The saturation field of a Heisenberg magnet on a square with a triangular roof

Site i has spin sᵢ and spin vector Sᵢ (ħ = 1). When −BΣᵢ Sᵢᶻ is added, the fully polarized state is a ground state exactly when B ≥ B*. Enclose B* for
  (a) H = 2S₁·S₂ + 3S₁·S₄ + S₁·S₅ + 3S₂·S₃ + 2S₂·S₅ + 3S₃·S₄, with all spins 1/2
  (b) H = S₁·S₂ + S₁·S₄ + 2S₁·S₅ + S₂·S₃ + 2S₂·S₅ + S₃·S₄, with all spins 1
  (c) H = S₁·S₂ + 2S₁·S₄ + 3S₁·S₅ + 2S₂·S₃ + 3S₂·S₅ + S₃·S₄, with all spins 3/2
  (d) H = S₁·S₂ + 2S₁·S₄ + 3S₁·S₅ + 2S₂·S₃ + 3S₂·S₅ + S₃·S₄, with all spins 1/2

Bounds are rounded outwards (lower ones down, upper ones up). Percentages come from the rounded numbers as printed.

(a) Put nᵢ = sᵢ − Sᵢᶻ ≥ 0 and let J be the couplings. Counted from the polarized state, the energy is Σ Jnᵢnⱼ + Σ (B − Σⱼ Jsⱼ)nᵢ plus the transverse exchange. With |A|² = A†A, that exchange is the cross part of W/2, where
  W = (3/2)|S₂⁺ + 2S₃⁺ + S₄⁺|² + (1/2)|2S₁⁺ − S₂⁺ + 3S₄⁺|² + (1/3)|3S₁⁺ + 3S₂⁺ + 2S₅⁺|² + |S₁⁺ − S₅⁺|² + (20/3)|S₅⁺|².
The rest of W is Σ κᵢSᵢ⁻Sᵢ⁺, and Sᵢ⁻Sᵢ⁺ = nᵢ(2sᵢ + 1 − nᵢ) ≤ 2sᵢnᵢ. Both W and Σ Jnᵢnⱼ are nonnegative and can be dropped. So no number of flips lowers the energy once B ≥ Σⱼ Jsⱼ + κᵢsᵢ at every site:
site | Σⱼ Jsⱼ | κᵢ | field
1 | 3 | 2 + 3 + 1 = 6 | 6
2 | 7/2 | 3/2 + 1/2 + 3 = 5 | 6
3 | 3 | 6 | 6
4 | 3 | 3/2 + 9/2 = 6 | 6
5 | 3/2 | 4/3 + 1 + 20/3 = 9 | 6
So B* ≤ 6.

One magnon, made by Σ uᵢSᵢ⁻, lowers the energy if B < Σ Jsᵢsⱼ(uᵢ − uⱼ)²/Σ sᵢuᵢ². With u = (−4, 5, −5, 5, −1),
  B* ≥ [(5/4)·9² + (1/4)·3² + (3/2)·10² + (1/2)·6²]/[(1/2)·4² + (3/2)·5² + (1/2)·1²] = 543/92 ≥ 5.9021.

Hence 5.9021 ≤ B* ≤ 6, a gap of 1.7% of the lower bound. Numerically (uncertified) B* ≈ 5.9113, so the upper bound has 91% of the slack.

(b) Now
  W = (1/10)|4S₁⁺ + 4S₂⁺ + 5S₅⁺|² + (1/90)|9S₁⁺ − 6S₂⁺ + 10S₄⁺|² + (1/18)|3S₂⁺ + 6S₃⁺ + 4S₄⁺|² + (1/90)|15S₃⁺ − 2S₄⁺|² + (221/90)|S₄⁺|².
It is enough that B reach these fields:
site | Σⱼ Jsⱼ | κᵢ | field
1 | 4 | 8/5 + 9/10 = 5/2 | 13/2
2 | 4 | 8/5 + 2/5 + 1/2 = 5/2 | 13/2
3 | 2 | 2 + 5/2 = 9/2 | 13/2
4 | 2 | 10/9 + 8/9 + 2/45 + 221/90 = 9/2 | 13/2
5 | 4 | 5/2 | 13/2
So B* ≤ 13/2.

With u = (−5, −5, 1, 1, 8),
  B* ≥ [2·6² + 4·13²]/[2·5² + 2·1² + 8²] = 187/29 ≥ 6.4482.

Hence 6.4482 ≤ B* ≤ 6.5, a gap of 0.80% of the lower bound. Numerically B* ≈ 6.4495, so the upper bound has 97% of the slack.

(c) Now
  W = (1/4)|3S₁⁺ + 3S₂⁺ + 4S₅⁺|² + (1/28)|7S₁⁺ − 5S₂⁺ + 8S₄⁺|² + (2/21)|3S₂⁺ + 7S₃⁺ + 5S₄⁺|² + (7/3)|S₃⁺ − S₄⁺|².
It is enough that B reach these fields:
site | Σⱼ Jsⱼ | κᵢ | field
1 | 9 | 9/4 + 7/4 = 4 | 15
2 | 9 | 9/4 + 25/28 + 6/7 = 4 | 15
3 | 9/2 | 14/3 + 7/3 = 7 | 15
4 | 9/2 | 16/7 + 50/21 + 7/3 = 7 | 15
5 | 9 | 4 | 15
So B* ≤ 15.

With u = (−4, −4, 1, 1, 6),
  B* ≥ [9·5² + (27/2)·10²]/[3·4² + 3·1² + (3/2)·6²] = 15. The bounds meet, so B* = 15.

(d) Now
  W = (1/4)|3S₁⁺ + 3S₂⁺ + 4S₅⁺|² + (1/28)|7S₁⁺ − 5S₂⁺ + 8S₄⁺|² + (2/21)|3S₂⁺ + 7S₃⁺ + 5S₄⁺|² + (7/3)|S₃⁺ − S₄⁺|².
It is enough that B reach these fields:
site | Σⱼ Jsⱼ | κᵢ | field
1 | 3 | 9/4 + 7/4 = 4 | 5
2 | 3 | 9/4 + 25/28 + 6/7 = 4 | 5
3 | 3/2 | 14/3 + 7/3 = 7 | 5
4 | 3/2 | 16/7 + 50/21 + 7/3 = 7 | 5
5 | 3 | 4 | 5
So B* ≤ 5.

With u = (−4, −4, 1, 1, 6),
  B* ≥ [5² + (3/2)·10²]/[4² + 1² + (1/2)·6²] = 5. The bounds meet, so B* = 5.